Quantum bond vibrations in a C₁₀H₈⁺ skeleton with one four-membered ring and one eight-membered ring

In a Su–Schrieffer–Heeger model without Coulomb terms, 9 π electrons in all, each of spin ½, move on 10 carbon atoms, bonded along 1–2–3–4–5–6–7–8–1, 4–10–9–5. The one-electron matrix h has −t on each of the 11 bonds, and each t is the coordinate of its own untruncated oscillator, with the potential (t − 1)²/κ and the quantum ω. In units of an unstrained bond's hopping, κ = 0.4 and ω = 0.05. Enclose the ground energy E, counted from the free oscillators' zero-point energy.

Bounds are rounded outwards (lower ones down, upper ones up), and both terms of a bond's energy are rounded so as to lower it. The tables' gaps come from the printed numbers.

At t = 1, det(x + h) = (x⁵ − 3x⁴ − x³ + 7x² − 2x − 1)(x⁵ + 3x⁴ − x³ − 7x² − 2x + 1). The occupied Hückel levels are −2.335, −1.715, −1.450, −0.661, −0.261, the last singly, which before rounding give −12.582. A Lewis structure that doubles 1–8, 2–3, 4–10, 5–9, at t = 1.4, gives E ≤ −4·2.4 = −9.6.

At any geometry the electrons' energy is at least −tr|X| − μ, with X = h − μ, and tr|X| ≤ tr(A + XA⁻¹X)/2 for every matrix A > 0. That is quadratic in the t's, so H lies above a set of softened harmonic oscillators. For μ = 0 and a diagonal A, each atom adds −A/2. A bond gains −ct², with c the mean of 1/A on its two atoms, and its ground energy is −c/(1 − κc) + (ω/2)(√(1 − κc) − 1).
A = 1.9, as in McClelland's bound, gives E ≥ −10·0.95 − 11(0.6667 + 0.0028) = −16.8645. Better, take A = 1.8 on the eight atoms with two bonds and 2.2 on the two atoms with three bonds:
six bonds of type 2–2: c = 5/9, 1 − κc = 7/9, energy −0.7143 − 0.003
four bonds of type 2–3: c = 50/99, 1 − κc = 79/99, energy −0.633 − 0.0027
one bond of type 3–3: c = 5/11, 1 − κc = 9/11, energy −0.5556 − 0.0024
So E ≥ −(8·1.8 + 2·2.2)/2 − 6·0.7173 − 4·0.6357 − 1·0.558 = −16.8046.

From above, relaxing the bonds to t = 1 + κp, with p the bond order, moves the levels to −2.82, −2.12, −1.82, −0.86, −0.33, at an elastic cost of 1.502. From the unrounded levels, that determinant gives E ≤ −14.075, and mixing in states with one phonon and one electron–hole pair gives E ≤ −14.090 (20 ms). The tables give upper minus lower bound relative to the upper bound's gain over Hückel, here 1.508. The choice A = |X|, with μ at the Fermi level, makes the inequality exact at one geometry, but here μ lies on the half-filled level, so |X| is singular. The first two rows are worked above, and the last bound is a separate certificate with a full matrix A.
A | E ≥ | gap
a number | −16.8645 | 184%
by number of bonds | −16.8046 | 180%
optimized (20 ms) | −14.255 | 11%

The optimized A leaves frequencies of 0.19, 0.50, 0.55, 0.58, 0.65, 0.67, 0.70, 0.82, 0.85, 0.88, 0.90 times ω. Against the determinant it loses 0.180, 48% of that in the potential's minimum and 52% in zero-point energy, while the phonon admixture gains 0.015. Uncertified:
bonds | relaxed t | mean t in the lower bound
1–2, 1–8, 7–8 | 1.25 | 1.25
2–3, 6–7 | 1.24 | 1.24
3–4, 5–6 | 1.27 | 1.26
4–5 | 1.11 | 1.11
4–10, 5–9 | 1.18 | 1.18
9–10 | 1.28 | 1.28

one change | range of relaxed t | E ≥, optimized A | E ≤ | gap
ω = 0.03 | as above | −14.217 | −14.084 | 8.9%
ω = 0.3 | as above | −14.620 | −14.153 | 30%
ω = 0.5 | as above | −14.856 | −14.193 | 41%
ω = 1 | as above | −15.373 | −14.267 | 66%
κ = 0.1 | 1.03 to 1.07 | −13.024 | −12.958 | 18%
κ = 0.2 | 1.06 to 1.14 | −13.436 | −13.335 | 13%
κ = 0.3 | 1.09 to 1.21 | −13.845 | −13.712 | 12%
κ = 1.2 | 1.33 to 1.99 | −17.644 | −17.151 | 11%
κ = 1.5 | 1.43 to 2.30 | −18.972 | −18.322 | 11%